54 bosons on Haldane's sphere at 2l = 16 with softened Coulomb repulsion

N = 54 bosons share the 17 orbitals of one Landau level on a sphere, a finite shell with l = 8. That is the value 2l = (1/3) N − 2 of the Read–Rezayi ν = 3 state. With n_m the number of pairs of angular momentum 2l − m (m even), and Haldane's pseudopotentials V_m as coefficients,
H = 0.3888 n₀ + 0.2848 n₂ + 0.2372 n₄ + 0.2106 n₆ + 0.1941 n₈ + 0.1835 n₁₀ + 0.1767 n₁₂ + 0.1727 n₁₄ + 0.1711 n₁₆.
These are the rounded values for 1/√(r² + 4) (in units of e²/εℓ) in the n = 0 Landau level, with r the chord in magnetic lengths ℓ and radius √8. There is no neutralizing background. Bound the ground-state energy E.

Bounds are rounded outwards (lower ones down, upper ones up), and the certificate's constant down. Gaps come from the printed numbers.

The 9 numbers n_m ≥ 0 sum to 1431. Spread evenly over the pair states they give 371.80, the mean energy of all 2.5×10¹⁵ states. The occupations 7 0 0 0 0 22 0 0 0 0 0 0 19 0 0 0 6 of the L_z orbitals give E ≤ 356.45. An unrestricted condensate (0.3 s) gives E ≤ 357.81. Gaps to the best upper bound are given as shares of the 15.35 gained below that mean.

Minimizing ⟨H⟩ over mean n_m, under conditions that every state obeys, bounds E from below. The rank-k density multipole has the square G_k = 54 + 2 Σ R_k(m) n_m ≥ 0, where the 6j symbol in R_k(m) = 17(−1)^m{8 8 16−m; 8 8 k} makes it a polynomial in x = (16 − m)(17 − m)/144 − 1: R₁ = x, R₂ = (144 x² + x − 48)/95.
With G₁ alone, the minimum 327.25 has n₄ ≈ 973.17 and n₆ ≈ 457.83, where R₁ ≈ 0.083, −0.236 and G₁ = 0. Dually, with rounded multipliers, every V_m ≥ 0.2302 + 0.0833 R₁, and Σ R_k n_m ≥ −27, so E ≥ 1431·0.2302 − 27·0.0833 ≥ 327.16.
With G₁ and G₂ alone, the minimum 344.76 has n₂ ≈ 576.69, n₄ ≈ 519.69 and n₁₆ ≈ 334.62, where R₂ ≈ −0.182, −0.494, 1.000 and G₁ = G₂ = 0. Dually, again with rounded multipliers, every V_m ≥ 0.2434 + 0.1021 R₁ + 0.0298 R₂, so E ≥ 1431·0.2434 − 27·0.1319 ≥ 344.74.
With G₁, …, G₃ alone, the minimum 351.58 has n₀ ≈ 92.52, n₂ ≈ 651.41, n₈ ≈ 378.56 and n₁₀ ≈ 308.50, where R₃ ≈ 0.491, −0.461, 0.447, 0.189 and G₁ = G₂ = G₃ = 0.
With G₁, …, G₄ alone, the minimum 352.89 has n₀ ≈ 144.43, n₂ ≈ 502.68, n₆ ≈ 262.61, n₈ ≈ 395.02 and n₁₆ ≈ 126.26, where R₄ ≈ 0.304, −0.285, 0.212, −0.277, 1.000 and G₁ = G₂ = G₃ = G₄ = 0.
Each row gives the bound, and the multipole that its minimum violates most, both from unrounded n_m.
conditions | E ≥ | gap | worst multipole | time
G_k, k ≤ 1 | 327.25 | 190% | G₂ = −1295 | <1 ms
G_k, k ≤ 2 | 344.76 | 76% | G₃ = −1297 | 1 ms
G_k, k ≤ 3 | 351.58 | 32% | G₄ = −732 | <1 ms
G_k, k ≤ 4 | 352.89 | 23% | G₅ = −346 | 1 ms
G_k, k ≤ 5 | 353.04 | 22% | all ≥ 0 | 1 ms
Onsager's choice, subtracting the potential's own multipole expansion, gives 352.91 (gap 23%).

A rounded certificate for the full linear program subtracts
0.05563 G₁ + 0.02201 G₂ + 0.00764 G₃ + 0.00219 G₄ + 0.00043 G₅
from H, leaving the constant −4.746600 and pair energies ≥ 0.250017. So E ≥ 1431·0.250017 − 4.746600 ≥ 353.02. The best trial state's excess of 3.43 over that sits, by unrounded values, in G₁ (58%), G₂ (28%), G₃ (9%) and G₄ (3%), with the other 2% in smaller terms. The unrounded certificate, which isn't printed, proves the stronger 353.04.

In all, 353.04 ≤ E ≤ 356.45, with the lower bound from the unrounded certificate.

The mean n_m at each optimum, and the structure factor from all the unrounded n_m (uncertified):
m | x | spread evenly | linear program | best trial
0 | 0.89 | 308.65 | 152.68 | 188.15
2 | 0.46 | 271.24 | 469.40 | 388.77
4 | 0.08 | 233.82 | 0 | 161.54
6 | −0.24 | 196.41 | 448.97 | 233.92
8 | −0.50 | 159.00 | 105.82 | 208.00
10 | −0.71 | 121.59 | 0 | 94.49
12 | −0.86 | 84.18 | 252.92 | 81.02
14 | −0.96 | 46.76 | 1.20 | 70.18
16 | −1.00 | 9.35 | 0 | 4.94
G_k/54 for k = 1, …, 12, linear program: 0, 0, 0, 0, 0, 3.39, 16.60, 3.55, 0.24, 2.32, 0.86, 9.99.
Best trial: 0.66, 0.79, 0.74, 1.00, 1.65, 6.40, 6.77, 4.26, 4.58, 2.78, 3.52, 3.76.

Adding ⟨H⟩ ≤ 356.45 and extremizing each quantity proves that every ground state has 152.68 ≤ ⟨n₀⟩ ≤ 278.47, 39.16 ≤ ⟨n₂⟩ ≤ 482.24, ⟨G₇⟩ ≤ 909.05 and G₁ ≤ 61.3. As L(L + 1) = 72 G₁, its angular momentum is L ≤ 65, out of a possible 432.